Sum-rule bounds on the polarizability of FBS

FBS is linear, in the order F–B–S along z. It has F–B = 1.28 Å and B–S = 1.62 Å. Ĥ is the Coulomb Hamiltonian of 6 electrons (24 more are frozen) in 6 orbitals: 9σ² 3π⁴ of Hartree–Fock (RHF) in aug-cc-pVDZ, and the 3 virtual combinations spanning their coupled response to an electric field along x. Its rounded integrals define a finite-basis problem, not the continuum one. Energies are in Eh, with totals counted from E(RHF) = −521.743 Eh. The Fock levels are 9σ −0.545 (77% on S), 3π −0.404 (79% on S), v₁ 0.155, v₂ 0.167 and v₃ 0.301. Percentages are uncertified weights of orbitals on atoms and, below, of vectors in excitations i → a of the RHF determinant (only the largest are listed).

ψ is the lowest of 52 ¹A₁ states (in C₂v). An excited state n, at ω above it, has strength s = |⟨n|X|ψ⟩|², where X sums the electrons' coordinates. Bound α_xx = 2Σs/ω in atomic units, from the sums m_k = Σsωᵏ, which are expectation values in ψ, and a sharp floor under ω. Bounds are rounded outwards. Widths are taken from the printed bounds; other table entries, intermediate steps and diagnostics use unrounded values.

X takes ψ into 43 excited ¹B₁ states, as 49% 3π → v₂, 26% 3π → v₃ and 23% 9σ → v₁. The lowest (94% 3π → v₂) has ω ≥ Δ = 0.352. Both ψ and Δ come from an untimed diagonalization, and are then verified. The sums are m₀ = 5.44167, m₁ = 2.54899, m₂ = 1.22576 and m₃ = 0.604628. Putting every ω at Δ gives Unsöld's α_xx ≤ 2m₀/Δ = 10.883/0.352 ≈ 31.0. The mean is a₁ = m₁/m₀ = 0.46842, so by convexity α_xx ≥ 10.883/0.46842 ≈ 23.23. With the variance b₁² = m₂/m₀ − a₁² ≈ 0.00584, the worst case is a 2×2 matrix with elements a₁, b₁ and a* that has one level at Δ. That needs a* = 0.352 + 0.00584/(0.46842 − 0.352) ≈ 0.402, so α_xx ≤ 10.883/(0.46842 − 0.00584/0.4021) ≈ 23.98. From m₃ the true element is a₂ ≈ 0.4905, and 10.883/(0.46842 − 0.00584/0.4905) ≈ 23.839 is a lower bound again. In general the sums through m_2k fix k Lanczos steps, and α_xx = 2m₀/(a₁ − b₁²/(a₂ − b₂²/…)). As the derivatives of 1/ω alternate in sign, this is too low when cut off after a_k (Gauss), and too high when closed by the a* that puts a pole at Δ (Radau):
k | a_k | b_k | a* | α_xx ≥ | ≤ | width/middle
1 | 0.4684 | 0.07640 | 0.4021 | 23.23 | 23.98 | 3.2%
2 | 0.4905 | 0.2755 | 1.211 | 23.839 | 23.932 | 0.39%
3 | 1.375 | 0.3173 | 0.9651 | 23.9188 | 23.9263 | 0.031%
4 | 1.074 | 0.3030 | 1.196 | 23.9254 | 23.9260 | 0.0025%

The 4 steps take 0.4 ms. At k = 2, Gauss puts the rounded strengths 3.110 at 0.402 and 2.332 at 0.557, and Radau 1.528 at 0.352, 3.909 at 0.513 and 0.005 at 1.305. The uncertified spectrum's main lines are 1.50 at 0.352 (94% 3π → v₂), 0.0462 at 0.436 (61% 9σ → v₁) and 3.87 at 0.511 (59% 3π → v₃). Radau's pole at Δ gives 36% of its bound, and the real level 36% of α_xx. The upper side has 5.8% of the unrounded slack. The oscillator strengths sum to 2m₁ = 5.10, against 6 active electrons.

For comparison, coupled Hartree–Fock with all electrons and all of aug-cc-pVDZ gives α_xx = 27.5 (uncertified). At a frequency ν < 0.352, 2/ω becomes 1/(ω − ν) + 1/(ω + ν). At k = 4, the ν² coefficient of α_xx lies in [127.670, 127.733], and α_xx(ν) in:
ν | k = 1 | k = 2 | k = 4
0.11 | [24.5, 25.7] | [25.42, 25.61] | [25.5946, 25.5963]
0.21 | [29.0, 32.0] | [31.02, 31.80] | [31.749, 31.764]
0.32 | [43.5, 77.4] | [54.6, 75.0] | [73.1, 74.5]

Changing F–B from 1.28 Å, with new orbitals:
F–B | Δ | m₀ | a₁ | b₁ | α_xx at k = 1 | at k = 4
1.50 Å | 0.357 | 5.348 | 0.4722 | 0.0750 | [22.65, 23.34] | [23.2826, 23.2835]
1.70 Å | 0.356 | 5.220 | 0.4727 | 0.0778 | [22.08, 22.81] | [22.7562, 22.7569]

So α_xx falls at each step from 1.28 Å to 1.70 Å.